Exactly solvable pieces for the mixed-spin (2, 1/2) Heisenberg model on the two-sublattice body-centred cubic lattice

Spins 2 (A sites) and 1/2 (B sites) sit on the infinite body-centred cubic lattice. Its 3D cell has two sites (A, B), and B(−1,0,0) is B shifted by (−1,0,0) cells. Each cell's eight bonds are equivalent, with J = 1: A–B, A–B(−1,0,0), A–B(0,−1,0), A–B(0,0,−1), A–B(−1,−1,0), A–B(−1,0,−1), A–B(0,−1,−1), A–B(−1,−1,−1).
H = Σ J Sᵢ·Sⱼ counts each bond once, with ħ = 1. Bound the ground-state energy per site, e.

Decimal bounds are rounded outwards (lower ones down, upper ones up). Gaps and percentages come from the printed numbers.

Let c be the mean of ⟨S·S⟩ over the bonds. There are 4 bonds per site, so e = 4c. An operator inequality on a small piece, averaged over its symmetry copies, constrains c in any state. Minimizing e under such constraints gives a lower bound. A piece's sites are numbered as listed, and a sum of spins shares its letter with its quantum number.

Single bonds allow −3/2 ≤ c ≤ 1 for spins 1/2 and 2, so e ≥ −6, with the optimum c = −3/2.

Stars.
(a) On the eight-arm star {B, A, A(1,0,0), A(0,1,0), A(0,0,1), A(1,1,0), A(1,0,1), A(0,1,1), A(1,1,1)}, K = S₂+…+S₉ and T = S₁+K give S₁·K = (1/2)T(T+1) − (1/2)K(K+1) − 3/8, with minimum −17/2 at (K, T) = (16, 31/2) (next −8 at (15, 29/2), then −15/2 at (14, 27/2)). Its eight bonds give 8c ≥ −17/2, which the last optimum's −12 violates.
By (a), e = (1/2)(8c) ≥ −17/4, now at c = −17/16.

Complete multipartite pieces.
(b) On the complete bipartite graph of 2 + 4 sites {B, B(1,0,0), A(1,0,0), A(1,1,0), A(1,0,1), A(1,1,1)}, K = S₁+S₂, L = S₃+S₄+S₅+S₆ and T = K+L give K·L = (1/2)T(T+1) − (1/2)L(L+1) − (1/2)K(K+1), with minimum −9 at (K, L, T) = (1, 8, 7) (next −8 at (1, 7, 6)). Its eight bonds give 8c ≥ −9, which the last optimum's −17/2 satisfies.
They gain nothing, as c = −17/16 still satisfies the one inequality kept for these pieces.

Trial states give upper bounds.
Put B down and A up in every cell. Then 8 of 8 bonds are antiparallel, so c = −1 and e ≤ −4.
On each antiparallel bond, with i up and j down, now apply exp(−2iθ SˣᵢSʸⱼ), and write s = sin θ, u = cos θ. These gates commute, and a partner of spin S shortens a site's mean spin by u^(2S). Summing 2S over a site's partners gives m = 8 (A) and 32 (B). With g = uᵐ⁻¹, a gated bond's ⟨S·S⟩ is multiplied by gᵢgⱼ + s(gᵢ + gⱼ):
  c = −u³⁸ − su⁷ − su³¹
At s = 0.05, c ≈ −1.0512 and e ≤ −4.2048.

Each row keeps the pieces above it, except in the last column. Gaps run from the exact fractions above to the −4.2048 of the gated state, relative to its magnitude.
pieces added | inequalities kept for these pieces (the strongest for each left side) | e ≥ | gap | e ≥ from these and single bonds
single bonds | 2 | −6.0000 | 43% | −6.0000
stars | 1 | −4.2500 | 1.1% | −4.2500
complete multipartite pieces | 1 | −4.2500 | 1.1% | −4.5000
The last column also rests on:
  for complete multipartite pieces, e = (1/2)(8c) ≥ −9/2

So −4.2500 ≤ e ≤ −4.2048.